One electron on the bare nuclei of C₃H₅NO (SMILES N#CCCO)

The 10 nuclei of C₃H₅NO are fixed by this idealized Z-matrix, in bohr and degrees:
N1
C2 N1 2.2
C3 C2 2.8 N1 180
C4 C3 2.9 C2 111
O5 C4 2.7 C3 110 C2 80
H6 C3 2.05 C2 110 C4 120
H7 C3 2.05 C2 109 C4 −120
H8 C4 2.05 C3 112 C2 −45
H9 C4 2.05 C3 110 C2 −165
H10 O5 1.85 C4 107 C3 −175
One nonrelativistic electron in ℝ³ has H = −½Δ − Σ Zᵢ/rᵢ in atomic units. We enclose the deepest levels of this ion, C₃H₅NO³⁷⁺.

Bounds are rounded outwards (lower ones down, upper ones up). Percentages come from the printed numbers.

Near a nucleus Z, the other 9 attract by Φ + U₁ + U₂ + …, where the multipole Uₗ has the angular mean square (Mₗrˡ)²/(2l+1), so M₁ is the field. Its 1s level should be near e = −Z²/2 − Φ. Distances are shown rounded, but all sums use them unrounded.
N1: Φ = 6/2.2 + 6/5 + 6/6.62 + 8/7.46 + 1/6.02 + 1/5.99 + 1/6.53 + 1/8.48 + 1/8.83 ≈ 6.624, so e ≈ −31.124. The fields, 1.2 from C2, 0.24 from C3, 0.14 from O5, 0.14 from C4 and 5 more, combine to M₁ = 1.82; M₂ = 0.648 and M₃ = 0.269.
C2: Φ = 7/2.2 + 6/2.8 + 6/4.70 + 8/5.85 + 1/3.996 + 1/3.97 + 1/5.02 + 1/6.44 + 1/7.37 ≈ 8.961, so e ≈ −26.961. The fields, 1.4 from N1, 0.77 from C3, 0.27 from C4, 0.23 from O5 and 5 more, combine to M₁ = 0.371; M₂ = 0.991 and M₃ = 0.200.
C3: Φ = 7/5 + 6/2.8 + 6/2.9 + 8/4.59 + 2×1/2.05 + 1/4.13 + 1/4.08 + 1/6.17 ≈ 8.980, so e ≈ −26.980. The fields, 0.77 from C2, 0.71 from C4, 0.38 from O5, 0.28 from N1 and 5 more, combine to M₁ = 1.02; M₂ = 0.236 and M₃ = 0.237.
C4: Φ = 7/6.62 + 6/4.70 + 6/2.9 + 8/2.7 + 1/4.05 + 1/4.06 + 2×1/2.05 + 1/3.69 ≈ 9.107, so e ≈ −27.107. The fields, 1.1 from O5, 0.71 from C3, 0.27 from C2, 0.24 from H8 and 5 more, combine to M₁ = 1.08; M₂ = 0.294 and M₃ = 0.271.
O5: Φ = 7/7.46 + 6/5.85 + 6/4.59 + 6/2.7 + 1/4.77 + 1/6.29 + 1/3.95 + 1/3.79 + 1/1.85 ≈ 6.920, so e ≈ −38.920. The fields, 0.82 from C4, 0.29 from H10, 0.28 from C3, 0.18 from C2 and 5 more, combine to M₁ = 1.31; M₂ = 0.367 and M₃ = 0.166.

Cutting space into disjoint balls and their exterior, with Neumann conditions, lowers every level. For a nucleus alone in a ball of radius d, the slopes of hydrogen's regular s and p solutions at Zd give floors, in units of Z²: O (d = 1.1) has its first two levels above −0.501×64 and −0.151×64; N (d = 0.8) has its first two levels above −0.503×49 and −0.181×49; C (d = 0.9) has its first two levels above −0.504×36 and −0.183×36; H (d = 0.6) has no level under −2.557. In O5's ball the others attract by at most Σ Z/(distance − 1.1) ≈ 7/6.36 + 6/4.75 + 6/3.49 + 6/1.6 + 1/3.67 + 1/5.19 + 1/2.85 + 1/2.69 + 1/0.75, which rounds up to 10.4. The exterior's potential is harmonic, so it is lowest on some ball's surface. For each ball, here are that attraction, the floors under its first two levels, and the floor under the potential on its surface.
ball | others | first | second | surface
N1 | 8.8 | −33.5 | −17.7 | −17.6
C2, C4 | 13.0 | −31.2 | −19.6 | −19.7
C3 | 12.6 | −30.8 | −19.2 | −19.3
O5 | 10.4 | −42.5 | −20.1 | −17.7
H10 (the worst H) | 12.1 | −14.7 | – | −13.8
So at most 5 levels lie under ρ = −20.1, set by O5's second level, and the ground energy is at least −42.5, against −722 for the united atom.

With that count, Temple's lower bound lies about σ²/(−20.1 − e) under the energy of a trial function with variance σ². A plain 1s has σ² ≈ M₁²/Z² + 9M₂²/2Z⁴ + 45M₃²/Z⁶. The factor 1 + Σ Uₗ(1/(lZ²) + r/((l+1)Z)), over l ≤ L, cancels those multipoles and gains about 9M₁²/4Z⁴ + 15M₂²/2Z⁶ + 525M₃²/8Z⁸.
N1: σ² ≈ 1.82²/49 + 0.648²/534 + 0.269²/2614 ≈ 0.068, and with every remainder bounded it is at most 0.069, costing 0.069/11.0 = 0.0063. Polarizing gains 0.0031 + 2.7×10⁻⁵ + 8.2×10⁻⁷, and leaves σ² ≤ 0.0013, 0.00014, 9.2×10⁻⁵ for L = 1, 2, 3.
C2: σ² ≈ 0.371²/36 + 0.991²/288 + 0.200²/1037 ≈ 0.0073, and with every remainder bounded it is at most 0.0075, costing 0.0075/6.86 = 0.0011. Polarizing gains 0.00024 + 0.00016 + 1.6×10⁻⁶, and leaves σ² ≤ 0.0037, 0.00010, 4.6×10⁻⁵ for L = 1, 2, 3.
C3: σ² ≈ 1.02²/36 + 0.236²/288 + 0.237²/1037 ≈ 0.029, and with every remainder bounded it is at most 0.030, costing 0.030/6.88 = 0.0044. Polarizing gains 0.0018 + 9.0×10⁻⁶ + 2.2×10⁻⁶, and leaves σ² ≤ 0.00031, 0.00011, 3.8×10⁻⁵ for L = 1, 2, 3.
C4: σ² ≈ 1.08²/36 + 0.294²/288 + 0.271²/1037 ≈ 0.033, and with every remainder bounded it is at most 0.034, costing 0.034/7.01 = 0.0049. Polarizing gains 0.0020 + 1.4×10⁻⁵ + 2.9×10⁻⁶, and leaves σ² ≤ 0.00046, 0.00015, 5.0×10⁻⁵ for L = 1, 2, 3.
O5: σ² ≈ 1.31²/64 + 0.367²/910 + 0.166²/5825 ≈ 0.027, and with every remainder bounded it is at most 0.027, costing 0.027/18.8 = 0.0014. Polarizing gains 0.00094 + 3.9×10⁻⁶ + 1.1×10⁻⁷, and leaves σ² ≤ 0.00020, 1.4×10⁻⁵, 7.7×10⁻⁶ for L = 1, 2, 3.

Lehmann's method treats the 5 functions together: if (H−λ)(H−ρ) is negative on the span of m of them, m levels lie between λ and ρ. Terms between sites are bounded by Cauchy–Schwarz. This and Ritz's upper bounds take 0.7 s of interval arithmetic. The table has each level's enclosure without polarization, its widths before rounding as L grows, and the best enclosure.
level | near | L=0 | widths at L=1, 2, 3 | best | width/Φ
1 | O5 | [−38.9211, −38.9195] | 1×10⁻⁵, 7×10⁻⁷, 4×10⁻⁷ | [−38.9205221, −38.9205216] | 7×10⁻⁶%
2 | N1 | [−31.1299, −31.1236] | 0.0001, 1×10⁻⁵, 8×10⁻⁶ | [−31.126789, −31.126780] | 0.0001%
3 | C4 | [−27.1115, −27.1067] | 7×10⁻⁵, 2×10⁻⁵, 8×10⁻⁶ | [−27.108800, −27.108791] | 0.0001%
4 | C3 | [−26.9842, −26.9798] | 6×10⁻⁵, 3×10⁻⁵, 2×10⁻⁵ | [−26.98167, −26.98164] | 0.0003%
5 | C2 | [−26.9617, −26.9605] | 0.0005, 3×10⁻⁵, 2×10⁻⁵ | [−26.96096, −26.96093] | 0.0003%

The C levels spread over at least 0.147, from C4 up to C2. To more digits N1's e is in [−31.1236316, −31.1236315], so level 2 lies between 0.00314 and 0.00316 below it. The balls' −42.5 was 9.2% too low.